Whole electrons as constraints: H₂PBH⁻ as the B–P bond stretches, (8e, 7o)

The model geometry is planar Cs, with these bond lengths in Å: B–P 1.81; B–H1 1.23; P–H2 1.42; P–H3 1.47. Angles: H2–P–B 121°, H3–P–B 142°, H1–B–P 107°. Dihedral: H2–P–B–H1 180°. From there B–P is set to r = 1.81, 3.6, 4.5 and 5.8 Å, the pieces moving rigidly. At each point H is the Coulomb Hamiltonian of 8 electrons in the 7 active orbitals of a ¹A′ CASSCF/def2-SVP solution, with 8 inner orbitals (7 a′, 1 a″) kept full. This finite model is defined by its integrals in double precision, and its lower bounds say nothing about the continuum.

The active orbitals are rotated to diagonalize their Löwdin population on one side of the bond, A (B and H1), assigned to A if that exceeds ½, and made natural within each side. At 5.8 Å, A has orbitals 1, 2 and 3 of these (Cs labels):
1 (a′): on B; B 2s 72%, B 2p 27%
2 (a″): B 2pπ
3 (a′): B 2p
4 (a″): P 3pπ
5 (a′): on P; P 3s 77%, P 3p 14%
6 (a′): σ(P–H2); H2 1s 51%, P 3p 47%
7 (a′): σ*(P–H2); P 3p 46%, H2 1s 44%

E(r) is H's lowest singlet eigenvalue, in millihartree (mEh) from −366.965 hartree, and the stretching energy is E(5.8 Å) − E(1.81 Å). Do the density-matrix lower bounds share out fractions of an electron, and what does it buy to forbid that?

Energy bounds are rounded outwards (lower ones down, upper ones up). The gaps and percentages that follow come from the printed numbers, and are rounded up where marked ≤.

⟨H⟩ is linear in the one- and two-electron density matrices (the moments), so its minimum under conditions that every state obeys is a lower bound, here certified in interval arithmetic. The minimizing moments are called the optimum. With annihilators a, occupations n = a†a and their total N, ⟨B†B⟩ ≥ 0 for any linear combination B of monomials aa (D), a†a† (Q) or a†a (G). For aaa (T1) or a†aa (T2), the three-electron terms cancel in ⟨B†B + BB†⟩ ≥ 0. The moments are spin-invariant, and obey the sum rules ⟨X(N − 8)⟩ = ⟨XS_z⟩ = 0 for X = 1 or a†a.

A count K, meaning a sum of occupations with integer coefficients, has integer eigenvalues, so ⟨(K − j)(K − j − 1)⟩ ≥ 0 for every whole j. This cut is linear in the moments. It says that if ⟨K⟩ has the fractional part f, then K's variance is at least f(1 − f), where G only asks for 0.

Full CI gives a numerically exact trial state Ψ, and a stretching energy of 73.945 mEh. Each lower bound below is followed by its gap to the trial energy, as a share of that. N_A counts the active electrons on A, and is listed by its mean and variance (rounded and uncertified). A ! marks a variance that no state could have.
r | E ≤ | N_A in Ψ | E ≥ by DQG | its N_A | E ≥ by DQG+T1+T2 | its N_A
1.81 Å | −0.413 | 3.408, 0.608 | −9.23 (12%) | 3.409, 0.569 | −0.676 (0.36%) | 3.408, 0.604
3.6 Å | 65.292 | 2.054, 0.052 | 63.355 (2.6%) | 2.079, 0.058 ! | 65.270 (0.030%) | 2.054, 0.052
4.5 Å | 70.923 | 2.008, 0.008 | 69.123 (2.4%) | 2.036, 0.013 ! | 70.920 (0.0041%) | 2.008, 0.008
5.8 Å | 73.532 | 2.000, 0.000 | 71.02 (3.4%) | 2.035, 0.007 ! | 73.531 (≤ 0.0014%) | 2.000, 0.000
So at 5.8 Å, DQG shares the charge between the sides as no state or mixture of states could.

At 5.8 Å, Ψ has the leading weights |2002220⟩ 0.915, |0202220⟩ 0.037, |0022220⟩ 0.036, |2002202⟩ 0.0097 (digits are occupations), and the mean occupations 1.85, 0.08, 0.07, 2.00, 2.00, 1.98, 0.02. The DQG optimum has 1.84, 0.10, 0.09, 1.97, 2.00, 1.97, 0.03. A search over coefficients 0 and ±1 now adds, one at a time, cuts that are violated by over 0.001 (n with no arrow counts both spins). Each line describes the optimum under the cuts above it, only the first few are shown, and a sum marked ≈ was taken before rounding.

From DQG, where E ≥ 71.02:
K = N_A = n₁ + n₂ + n₃ has the mean 1.842 + 0.102 + 0.091 ≈ 2.035 and, from its terms' variances and covariances, the variance 0.290 + 0.176 + 0.167 + 2(−0.160 − 0.158 + 0.005) ≈ 0.007, below 0.035×0.965 = 0.034 (in Ψ, 2.000 and 0.000). Imposing ⟨(K − 2)(K − 3)⟩ ≥ 0 gives E ≥ 73.499, with 99% of the gap closed.

At 3.6 Å, the orbitals are 1 [on B, a′], 2 [B 2p, a′], 3 [B 2pπ, a″], 4 [σ(P–H2), a′], 5 [P 3pπ, a″], 6 [on P, a′] and 7 [σ*(P–H2), a′], with the first 3 on A. Ψ has the leading weights |2002220⟩ 0.868, |0022220⟩ 0.037, |2102210⟩ 0.033, |0202220⟩ 0.031, and the mean occupations 1.86, 0.10, 0.09, 1.99, 1.98, 1.95, 0.02. The DQG optimum has 1.86, 0.11, 0.11, 1.98, 1.97, 1.94, 0.02.

From DQG, where E ≥ 63.355:
K = N_A = n₁ + n₂ + n₃ has the mean 2.079 and the variance 0.058, below 0.079×0.921 = 0.073 (in Ψ, 2.054 and 0.052). Imposing ⟨(K − 2)(K − 3)⟩ ≥ 0 gives E ≥ 64.563, with 62% of the gap closed.

The lower bounds after a few rounds of such cuts, with the share of each gap that the cut for N_A alone closes, and that all of them close (– if the search found none violated by over 0.001, or there was no gap):
r | DQG and cuts | N_A alone | all cuts | DQG+T1+T2 and cuts | N_A alone | all cuts
1.81 Å | −9.23 (12%) | – | – | −0.676 (0.36%) | – | –
3.6 Å | 64.563 (0.99%) | 62% (E ≥ 64.563) | 62% | 65.270 (0.030%) | – | –
4.5 Å | 70.776 (0.20%) | 92% (E ≥ 70.776) | 92% | 70.920 (0.0041%) | – | –
5.8 Å | 73.499 (0.045%) | 99% (E ≥ 73.499) | 99% | 73.531 (≤ 0.0014%) | – | –

At 5.8 Å, DQG with cuts (0.5 s, the whole search included) is still looser than DQG+T1+T2 without (2.6 s). In this orbital space the stretching energy is at least 71.02 − (−0.413) = 71.433 mEh by DQG, and at least 73.531 − (−0.413) = 73.944 by DQG+T1+T2.